Two fermions and an impurity in a one-dimensional trap

Two identical fermions A of mass 1 and an atom B of mass 6 move on a continuous line, each in a harmonic trap with ħ = ω = 1. Pairs repel by gδ(x − x′), with g(AB) = 2. E is the third level of odd parity of the internal motion, without the centre of mass's ½.

Bounds are rounded outwards (lower ones down, upper ones up). Gaps come from the printed numbers.

In mass-scaled coordinates this is a plane oscillator, where a pair of reduced mass μ makes a δ line of strength γ = g√μ: 2√(6/7) = 1.8516 for AB. Each ordering fills a wedge of angle φ, with cos²φ = (1/2) × (6/7)/1² = 3/7 (49.107°) for AAB and cos²φ = (6/7) × (6/7)/6² = 1/49 (81.787°) for ABA. Free levels are 2, 4, 4, 6, 6, 6, 8, 8, …, and hard cores on all three pairs give 3 + 180°/81.787° in ABA, so 4 ≤ E ≤ 5.201.

In the free states with (2, 1) and (0, 3) quanta along and across AA, √π V = 2 × 1.8516 × [[116/343, 0.1818], [0.1818, 118/343]] ≈ [[1.252, 0.673], [0.673, 1.274]], with eigenvalues 0.590 and 1.936, so first order estimates 4 + 1.936/√π = 5.092.

Weinstein weakens each line by letting it act on only n Hermite modes. With G their free resolvent, each negative eigenvalue of 1/γ + G(ε) is a level lifted above ε. Take ε = 4.32 and the mode x exp(−x²/2), which leaves 2.82 for the motion across. On one line G = Γ(−1.16)/2Γ(−0.66) = −0.7603. Between lines whose directions differ by θ, √π G = Σⱼ C(2j, j) 4⁻ʲ cos²ʲ⁻¹θ (cos²θ − 2j sin²θ)/(2j + 2 − ε):
AB and the other AB, θ = 180° − 81.787°: −√(1/49) × [−1/2.32 + (95/98)/0.32 − (573/19208)/1.68 − 0.000762/3.68 − 1.82×10⁻⁵/5.68 + …], so the whole series gives G = −0.2080.
On the normalized difference of the AB modes, 1/γ + G = 0.5401 − 0.7603 + 0.2080 ≈ −0.012. Of three free levels under 4.32, two can stay, so E ≥ 4.32. At 4.37, 0.085 lifts zero of three, too few.

Rayleigh–Ritz with polynomials in each wedge's polar coordinates gives upper bounds. Gaps are relative to the shift from 4, about 0.616.
n | trial functions | lower | upper | gap | time
1 | hard cores | 4.32 | 5.21 | 144% | 40 ms
2 | hard cores | 4.61 | 5.21 | 97% | 50 ms
4 | 40 | 4.61623 | 4.61635 | 0.019% | 50 ms
8 | 84 | 4.616296 | 4.616307 | 0.0018% | 60 ms
16 | 180 | 4.6163049 | 4.6163067 | 0.00029% | 0.098 s
32 | 288 | 4.61630632 | 4.61630661 | 4.7×10⁻⁵% | 0.18 s
So 4.61630632 ≤ E ≤ 4.61630661.

The same methods enclose the other low levels of this symmetry.
level | free | bounds (lower at n = 8) | all cores hard
lowest | 2 | [2.670953, 2.670958] | 1 + 180°/81.787° ≈ 3.201 in ABA
second | 4 | [4.266073, 4.266075] | 1 + 180°/49.107° ≈ 4.665 in AAB
fourth | 6 | [6.231620, 6.231624] | 3 + 180°/49.107° ≈ 6.665 in AAB
fifth | 6 | [6.566043, 6.566063] | 5 + 180°/81.787° ≈ 7.201 in ABA
sixth | 6 | [6.707529, 6.707531] | 1 + 540°/81.787° ≈ 7.603 in ABA

Scaling all couplings:
g(AB) | lower at n = 16 | upper
0.2 | 4.1020739 | 4.1020740
1 | 4.3983823 | 4.3983828
4 | 4.8352205 | 4.8352253
20 | 5.116994 | 5.117008